Is there a bond in the 7iφ state of BH⁵⁺?

An electron in ℝ³ has H = −½Δ − 5/r_A − 1/r_B in atomic units, with A and B fixed R apart. In ξ = (r_A+r_B)/R and η = (r_B−r_A)/R, the level that becomes 7i in the united atom, 7iφ, has axial angular momentum m = 3, no node in ξ and 3 nodes in η. With its energy E(R), does W = E + 5/R have a well, or dip under its limit at infinite R?

Bounds are rounded outwards (lower ones down, upper ones up), with distances after "good to" rounded up. The percentage and the limit on t come from the printed numbers, and are rounded down.

4fφ, 5gφ, 6hφ and 7iφ never cross, so at large R they end at −25/32 (n = 4 on A), −1/2 (n = 5 on A), −25/72 (n = 6 on A) and −25/98 (n = 7 on A), 7iφ with parabolic numbers n₁ = 0, n₂ = 3. There W ≈ −25/98 + 4/R − 63/(10R²) − 147/(25R³) (uncertified), which repels at long range through the charges 1 and 4 of the fragments.

With E = −2p²/R², 2r_Ar_B(H−E) is the sum of X = −∂(ξ²−1)∂ + 9/(ξ²−1) + p²(ξ²−1) − 6Rξ on ξ > 1 and Y = −∂(1−η²)∂ + 9/(1−η²) + p²(1−η²) − 4Rη on |η| < 1. X's lowest eigenvalue α and Y's fourth β grow with p and cancel at the level, so 7iφ lies above a trial energy exactly when α + β > 0 there. On Laguerre and Legendre series, X and Y are diagonal plus a sum of squares. Dropping the squares beyond a cut gives exact floors under α and β, and zeroing the coefficients beyond it gives ceilings. At R = 16, cuts at N Laguerre and L Legendre terms give:
N | L | W ≥ | W ≤ | above −25/98?
2 | 5 | −0.341 | 0.039 | undecided
2 | 7 | −0.157 | 0.000 | yes
2 | 9 | −0.058 | −0.017 | yes
3 | 11 | −0.025 | −0.022 | yes

By the virial theorem the product RE falls as R grows, with slope −⟨−½Δ⟩. So a floor under E at R keeps W ≥ −25/98 inwards as far as (RE + 5)/(−25/98). From R = 120:
E(120) ≥ −0.264, so RW ≥ 120×(−0.264) + 5 = −26.68, good to 105.
E(105) ≥ −0.266, so RW ≥ 105×(−0.266) + 5 = −22.93, good to 90.
E(90) ≥ −0.267, so RW ≥ 90×(−0.267) + 5 = −19.03, good to 75.
E(75) ≥ −0.27, so RW ≥ 75×(−0.27) + 5 = −15.25, good to 60.
E(60) ≥ −0.274, so RW ≥ 60×(−0.274) + 5 = −11.44, good to 45.
E(45) ≥ −0.281, so RW ≥ 45×(−0.281) + 5 = −7.645, good to 30.
E(30) ≥ −0.296, so RW ≥ 30×(−0.296) + 5 = −3.88, good to 16.
E(16) ≥ −0.336, so RW ≥ 16×(−0.336) + 5 = −0.376, good to 2.
E(2) ≥ −0.369, so RW ≥ 2×(−0.369) + 5 = 4.262, which isn't negative.
These 9 steps (80 ms) prove W ≥ −25/98 for all R ≤ 120. They exclude neither a well above −25/98 nor one beyond 120. The 4/R alone would allow steps of 4/(25/98) ≈ 15.7; the first is 15, and the shortest but the last 14.

At R = 16, E ≤ −0.3355 lies at least 0.0803 under −25/98, which is at least 25.6% of the repulsion 5/16. Multiplying both charges by t and dividing R by t multiplies E by t² and the repulsion by t³, so 7iφ would dip under its limit for t < 0.256.